Rydberg blockade on a 13-site fragment of the face-centred cubic lattice, at detuning Δ = 6

Among 13 atoms, the blockaded pairs are 1–3, 2–4, 3–5, 3–6, 3–8, 3–9, 3–11, 4–6, 4–7, 4–9, 4–10, 4–12, 5–8, 5–11, 6–9, 6–11, 6–12, 7–10, 7–12, 8–11, 9–11, 9–12, 9–13, 10–12, 11–13, 12–13. No such pair may be doubly excited. In units of half the Rabi frequency, H = −Σ σˣᵢ − Δk on the allowed configurations, where k counts excited atoms and Δ = 6. Bound the lowest energy E₀.

Bounds, including those on Hψ/ψ, ⟨k⟩ and the cliques' levels, are rounded outwards (lower ones down, upper ones up). Widths come from the printed bounds.

Keeping the blockade only inside the cliques {1}, {2}, {3,5,8,11}, {4,7,10,12}, {6}, {9,13} enlarges the space, which can only lower the energy. Each clique is then a superatom whose drive grows as √size, with lowest level −(6 + √(36 + 4×4))/2 > −6.606, −(6 + √(36 + 4×2))/2 > −6.317 and −(6 + √(36 + 4×1))/2 > −6.163, so E₀ ≥ −2×6.606 − 6.317 − 3×6.163 = −38.018.

Off-diagonal elements are ≤ 0, so E₀ ≥ min Hψ/ψ for any ψ > 0 (Barta). The N(k) configurations with k excitations leave at most F(k) atoms free to be excited. Take ψ = 2.8ᵏ. Then Hψ/ψ (last column) is lowest for an excited set that leaves the most free:
k | N | such a set | its free atoms | F | −k/2.8 − 6k − 2.8F ≥
0 | 1 | {} | {1…13} | 13 | −36.4
1 | 13 | {1} | {2,4…13} | 11 | −37.16
2 | 52 | {1,2} | {5…13} | 9 | −37.92
3 | 82 | {1,2,5} | {6,7,9,10,12,13} | 6 | −35.88
4 | 62 | {1,2,6,13} | {5,7,8,10} | 4 | −36.63
5 | 24 | {1,2,5,6,13} | {7,10} | 2 | −37.39
6 | 4 | {1,2,5,6,7,13} | {} | 0 | −38.15
So this ψ gives E₀ ≥ −38.15. From above, ψ = 6.2ᵏ weights the rows by N×38.44ᵏ, mostly k = 5 (13.4%) and k = 6 (85.7%). The unrounded weights give ⟨k⟩ ≥ 5.8473, so E₀ ≤ −(6 + 2/6.2)⟨k⟩ ≤ −36.97.

Now let ψ be any function of k. Barta gives E₀ ≥ −37.9 if every ratio r(k) = ψ(k+1)/ψ(k) has F(k)r(k) ≤ 37.9 − 6k − k/r(k−1). Rounding each down:
  r(0) = 37.9/13 → 2.9153
  r(1) = (37.9 − 6 − 1/2.9153)/11 → 2.8688
  r(2) = (37.9 − 12 − 2/2.8688)/9 → 2.8003
  r(3) = (37.9 − 18 − 3/2.8003)/6 → 3.1381
  r(4) = (37.9 − 24 − 4/3.1381)/4 → 3.1563
  r(5) = (37.9 − 30 − 5/3.1563)/2 → 3.1579
and finally 37.9 − 36 − 6/3.1579 ≈ 0.0000032 ≥ 0. This is a tridiagonal eigenproblem with squared off-diagonals (k+1)F(k) = 13, 22, 27, 24, 20, 12. Rayleigh's upper bound replaces F(k) by its mean (k+1)N(k+1)/N(k), giving 13, 2²×52/13 ≈ 16.0, 3²×82/52 ≈ 14.2, 4²×62/82 ≈ 12.1, 5²×24/62 ≈ 9.68, 6²×4/24 ≈ 6.00.

Barta's and Rayleigh's bounds, each optimized separately, with parameters counted after symmetry and widths relative to the 1.282475 that driving provably gains below −36:
  ψ(k), from the two tridiagonal eigenvalues (6 parameters): [−37.9000, −36.9702], 73%
  a factor per excited atom (7 parameters): [−37.3003, −37.2824], 1.4%
  × a function of k (12 parameters): [−37.2849, −37.2824], 0.19%
  × a factor per free atom (17 parameters): [−37.282492, −37.282475], 0.0013%
  × second-neighbour pair factors (27 parameters, 0.1 s): [−37.282479, −37.282475], <0.001%
  eigenvector (all 238 configurations): [−37.282476, −37.282475]

Eigenvectors also give E₀ ≥ −35.834 at Δ = 5.75 and −38.7348 at 6.25. By concavity in Δ, the ground state's ⟨k⟩ lies between 4(37.282475 − 35.834) = 5.7939 and 4(38.7348 − 37.282475) = 5.8093. So a measurement finds one of the 4 maximum independent sets with probability ≥ ⟨k⟩ − 5 ≥ 0.7939 (numerically 0.82).